Handy–Bessis bounds for a superconducting island with Josephson energy −cos φ + 25 cos 3φ

A superconducting island has H = 4n² + V in units of its charging energy e²/2C, with V = −cos φ + 25 cos 3φ. The phase φ has period 2π, and n = −i d/dφ counts Cooper pairs, with no cut-off. V has local minima of −25.5 at φ ≈ ±1.04; a local minimum of −24.0 at φ = π; a local maximum of 24.0 at φ = 0; local maxima of 25.5 at φ ≈ ±2.10. Bound the lowest level, E₀.

Bounds, including derived ones, are rounded outwards (lower ones down, upper ones up). Widths come from the printed numbers.

The lowest state has no node, so cₜ = ∫ψ cos tφ dφ are the moments of a positive measure. For a test function h, (H − E)h = R with
  R = −4h″ + (−cos φ + 25 cos 3φ − E)h.
At E = E₀, ∫Rψ dφ = 0. Taking h = cos tφ gives
  12.5cₜ₊₃ − 0.5cₜ₊₁ + [4t² − E]cₜ − 0.5cₜ₋₁ + 12.5cₜ₋₃ = 0
With c₀ = 1, in terms of E, c₁ and c₂,
  c₃ = 0.04E + 0.04c₁
  c₄ = 0.04 − 0.32c₁ + 0.08Ec₁ − 0.96c₂
  c₅ = (E − 599c₁ − 800c₂ + 50Ec₂)/625
  c₆ = (−624 − 72E + 2E² − 80c₁ + 4Ec₁ + c₂)/625
  c₇ = (−3200 + 76E + 9401c₁ − 6800Ec₁ + 100E²c₁ + 76000c₂ − 1150Ec₂)/15625

Their Toeplitz matrix must be positive. Where that fails, some h has R > 0, which the integral above forbids at E₀. At E = −8.3,
  h = 1960 + 470 cos φ − 300 cos 2φ − 1100 cos 3φ − 100 cos 4φ + 30 cos 5φ + 100 cos 6φ + cos 7φ
  h″ = −470 cos φ + 1200 cos 2φ + 9900 cos 3φ + 1600 cos 4φ − 750 cos 5φ − 3600 cos 6φ − 49 cos 7φ
  R = 2283 − 1029 cos φ − 725 cos 2φ + 1720 cos 3φ − 807.5 cos 4φ − 501 cos 5φ + 1464.5 cos 6φ − 1095.7 cos 7φ + 374.5 cos 8φ + 1250 cos 9φ + 12.5 cos 10φ
R is positive, with minimum 29 at φ ≈ ±1.03. As h > 0 too, the local energy E + R/h exceeds E, and E₀ > −8.3 (Barta).
At E = −6.8,
  h = −1024 − 360 cos φ + 180 cos 2φ + 620 cos 3φ + 70 cos 4φ − 25 cos 5φ − 50 cos 6φ − cos 7φ
  h″ = 360 cos φ − 720 cos 2φ − 5580 cos 3φ − 1120 cos 4φ + 625 cos 5φ + 1800 cos 6φ + 49 cos 7φ
  R = 966.8 + 171 cos φ − 838.5 cos 2φ + 186 cos 3φ + 146 cos 4φ − 430 cos 5φ + 223 cos 6φ + 697.2 cos 7φ − 312 cos 8φ − 625 cos 9φ − 12.5 cos 10φ
R is positive, with minimum 22 at φ ≈ ±1.39. Here h < 0, so the local energy E + R/h is below E, and E₀ < −6.8.
The table has the best bounds found as more moments are used, each with an exactly checked h. Diagonalization guides the search for E. The interval's width is relative to the first excitation energy, E₁ − E₀ ≈ 1.24.

moments up to | largest parity block | E₀ | width | seconds
harmonic 4 | 3 | [−25.20, 24.99] | 40 | 0.03
harmonic 6 | 4 | [−13.00, 0.22] | 11 | 0.03
harmonic 8 | 5 | [−12.85, −0.10] | 10 | 0.03
harmonic 10 | 6 | [−8.12, −7.04] | 0.87 | 0.04
harmonic 12 | 7 | [−7.641, −7.554] | 0.070 | 0.04
harmonic 14 | 8 | [−7.615, −7.581] | 0.027 | 0.04
harmonic 16 | 9 | [−7.59878, −7.59784] | 7.6×10⁻⁴ | 0.05
harmonic 20 | 11 | [−7.5983158, −7.5983062] | 7.7×10⁻⁶ | 0.08
harmonic 24 | 13 | [−7.59831101, −7.59831100] | 8.1×10⁻⁹ | 0.1

E₀ is concave in the coefficient of cos φ in V, with slope ⟨cos φ⟩. The same method gives E₀ ≥ −7.6199917 at −1.06 and E₀ ≥ −7.5772078 at −0.94. The chords to E₀ ≤ −7.59831100 at −1 put ⟨cos φ⟩ in [0.3517, 0.3614], and diagonalization gives 0.3567.

Perturbation theory about the free island multiplies its lowest state by 1 + h₁ + h₂ + …, with
  h₁ = (9 cos φ − 25 cos 3φ)/36
  h₂ = (−4338 cos 2φ − 1125 cos 4φ + 1250 cos 6φ)/20736
Its energy term vanishes at orders 3 and 5. Its partial sums, of the terms as rounded, compare with the best bounds on E₀ as follows.

order | energy term | sum | (sum − nearer bound)/(E₁ − E₀)
0 and 1 | 0 | 0 | 6.1
2 | −317/36 ≈ −8.806 | −8.806 | −0.97
4 | ≈ 1.692 | −7.114 | 0.39
6 | ≈ −0.777 | −7.891 | −0.24

Let E* be the lowest level for V = −0.5 cos φ + 25 cos 3φ. With test functions h,
  R = −4h″ + (−0.5 cos φ + 25 cos 3φ − E)h
  12.5cₜ₊₃ − 0.25cₜ₊₁ + [4t² − E]cₜ − 0.25cₜ₋₁ + 12.5cₜ₋₃ = 0
  c₃ = 0.04E + 0.02c₁
  c₄ = 0.02 − 0.32c₁ + 0.08Ec₁ − 0.98c₂
  c₅ = (2E − 2449c₁ − 3200c₂ + 200Ec₂)/2500
At E = −8.2,
  h = 4030 + 40 cos 2φ − 2300 cos 3φ + 200 cos 6φ + cos 7φ
  h″ = −160 cos 2φ + 20700 cos 3φ − 7200 cos 6φ − 49 cos 7φ
  R = 4296 − 1525 cos φ + 1543 cos 2φ + 1580 cos 3φ + 587.5 cos 4φ + 450 cos 5φ + 1689.75 cos 6φ + 154.2 cos 7φ − 0.25 cos 8φ + 2500 cos 9φ + 12.5 cos 10φ
R is positive, with minimum 360 at φ ≈ ±1.04. Also h > 0, so E* > −8.2.
At E = −6.7,
  h = −1970 − 400 cos φ + 200 cos 2φ + 1200 cos 3φ + 80 cos 4φ − 30 cos 5φ − 100 cos 6φ − cos 7φ
  h″ = 400 cos φ − 800 cos 2φ − 10800 cos 3φ − 1280 cos 4φ + 750 cos 5φ + 3600 cos 6φ + 49 cos 7φ
  R = 1901 + 155 cos φ − 1035 cos 2φ + 670 cos 3φ + 351 cos 4φ − 696 cos 5φ − 62.25 cos 6φ + 822.3 cos 7φ − 374.75 cos 8φ − 1250 cos 9φ − 12.5 cos 10φ
R is positive, with minimum 160 at φ ≈ ±1.36. Here h < 0, so the local energy E + R/h is below E, and E* < −6.7.
Moments up to harmonic 24 put E* in [−7.44587611, −7.44587609], and E* − E₀ in [0.15243489, 0.15243492].